The mean square radius and contact density of hydrogen with Debye screening, for l = 0

One particle moves in the 3D continuum with H = −½∇² + V, where V = −exp(−r/5)/r. Its lowest state with angular momentum l = 0 is ψ, with energy E₀. Enclose the mean square radius ⟨r²⟩ and the contact density 2π|ψ(0)|², using trial functions that are exp(−κr) times a polynomial of n terms. Bounds are rounded outwards. Widths are taken from the printed bounds; other table entries, intermediate steps and diagnostics use unrounded values.

The bound τ is rounded up, except where it multiplies another number. The table's energies E and the margin after “within” are rounded up too.

The exponential is at most 1, so V ≥ −1/r, and the second l = 0 level is at least that Coulomb problem's, β = −1/8.

Take the radial trial function φ = g = exp(−r). Averages over the density g²r² are [rᵏ exp(−μr)] = 4(k + 2)!/(2 + μ)^(k + 3). Hφ = hg, with h = 1/r − 1/2 − exp(−r/5)/r. So E = [h] = 1 − 1/2 − 100/121 = −79/242 ≈ −0.32645, and [h²] = 2 − 1 + 1/4 − 40/11 + 100/121 + 5/3 = 155/1452 ≈ 0.106749, which before rounding leaves the variance σ² ≈ 0.00018214. By Temple and Eckart, φ's angle to ψ has tan θ ≤ τ = σ/(β − E) = 0.013496/0.20145 ≈ 0.0670.

A small angle alone does not bound an unbounded A. But expanding ⟨ψ|A|φ⟩ about either state shows that their means differ by at most τ(Δ + Δ_ψ), where Δ and Δ_ψ are the standard deviations of A in φ and ψ. For A = r², φ has ⟨A⟩ = 3 and ⟨A²⟩ = 45/2, so Δ = 3.674. The gap limits ψ's spread: Aψ's excited part has the energy ½⟨A′²⟩, so Δ_ψ² ≤ ⟨A′²⟩/(2(β − E)) = 9.928⟨r²⟩. The unknown X = ⟨r²⟩ then obeys X ≤ 3.246 + 0.2111√X, so X ≤ 3.650. From below, A ≥ 0 is enough (Weinhold): ⟨A⟩ ≥ ⟨ψ|A|φ⟩²/3.000 ≥ (3.000 − 0.06699×3.674)²/(3.000(1 + τ²)) ≈ 2.516.

Schwinger's identity gives 2π|ψ(0)|² = ⟨V′⟩, so take A = V′ = (1/r² + 1/(5r)) exp(−r/5), which lies between 0 and 1/r² ≤ 8T by Hardy's inequality. For l = 0, the kinetic energy T obeys T/2 − 1/r ≥ −1, so T ≤ 2(H + 1). The error δ = φ − ψ cos θ has ‖δ‖² ≤ τ²/(1 + τ²) = 0.00447 and, by Temple, ⟨δ|H − E₀|δ⟩ = E − E₀ ≤ σ²/(β − E) = 0.0009042. So ⟨δ|T|δ⟩ ≤ 2(0.000904 + 0.00447×0.6736) ≈ 0.00783. In φ, ⟨A⟩ = 240/121 ≈ 1.983, and since √⟨A⟩ is a norm, cos θ √⟨A⟩ in ψ is within 0.251 of 1.408. That gives [1.34, 2.77] for 2π|ψ(0)|².

Each row takes the round κ with the least τ, in a range set by a numerical estimate of ⟨r⟩, with round coefficients up to n = 2 and Ritz vectors beyond, all evaluated in exact rationals. The times leave out the search:
n | κ | ms | E | σ | τ | ⟨r²⟩ in φ | in ψ | ⟨V′⟩ in φ | in ψ
1 | 1 | 0.4 | −0.326446 | 0.0135 | 0.0670 | 3.000 | [2.51, 3.65] | 1.983 | [1.34, 2.77]
2 | no smaller τ found | – | – | – | – | – | – | – | –
3 | 1 | 2 | −0.326808 | 0.000550 | 0.00273 | 3.226 | [3.203, 3.253] | 1.901 | [1.873, 1.930]
4 | 1 | 3 | −0.326808 | 0.000517 | 0.00256 | 3.226 | [3.205, 3.251] | 1.901 | [1.875, 1.929]
6 | 1 | 4 | −0.326808 | 1.77×10⁻⁵ | 8.79×10⁻⁵ | 3.2259 | [3.2252, 3.2268] | 1.9016 | [1.9007, 1.9026]
8 | 1 | 14 | −0.326808 | 8.33×10⁻⁷ | 4.13×10⁻⁶ | 3.225939 | [3.225906, 3.225980] | 1.901646 | [1.901603, 1.901689]

The last intervals are 0.0023% and 0.0045% of their middles wide. Finite differences (uncertified) give ⟨r²⟩ = 3.226 and 2π|ψ(0)|² = 1.902, and the rest of the spectrum from −0.0121, so β keeps 64% of the gap. The worked φ's true tan θ is 0.029, against 0.067. For ⟨r²⟩, the true Δ_ψ is 4.04, against the last row's bound of 5.66. The worked φ's own value at the origin would give 2.000, and its ⟨V′⟩ is 1.983.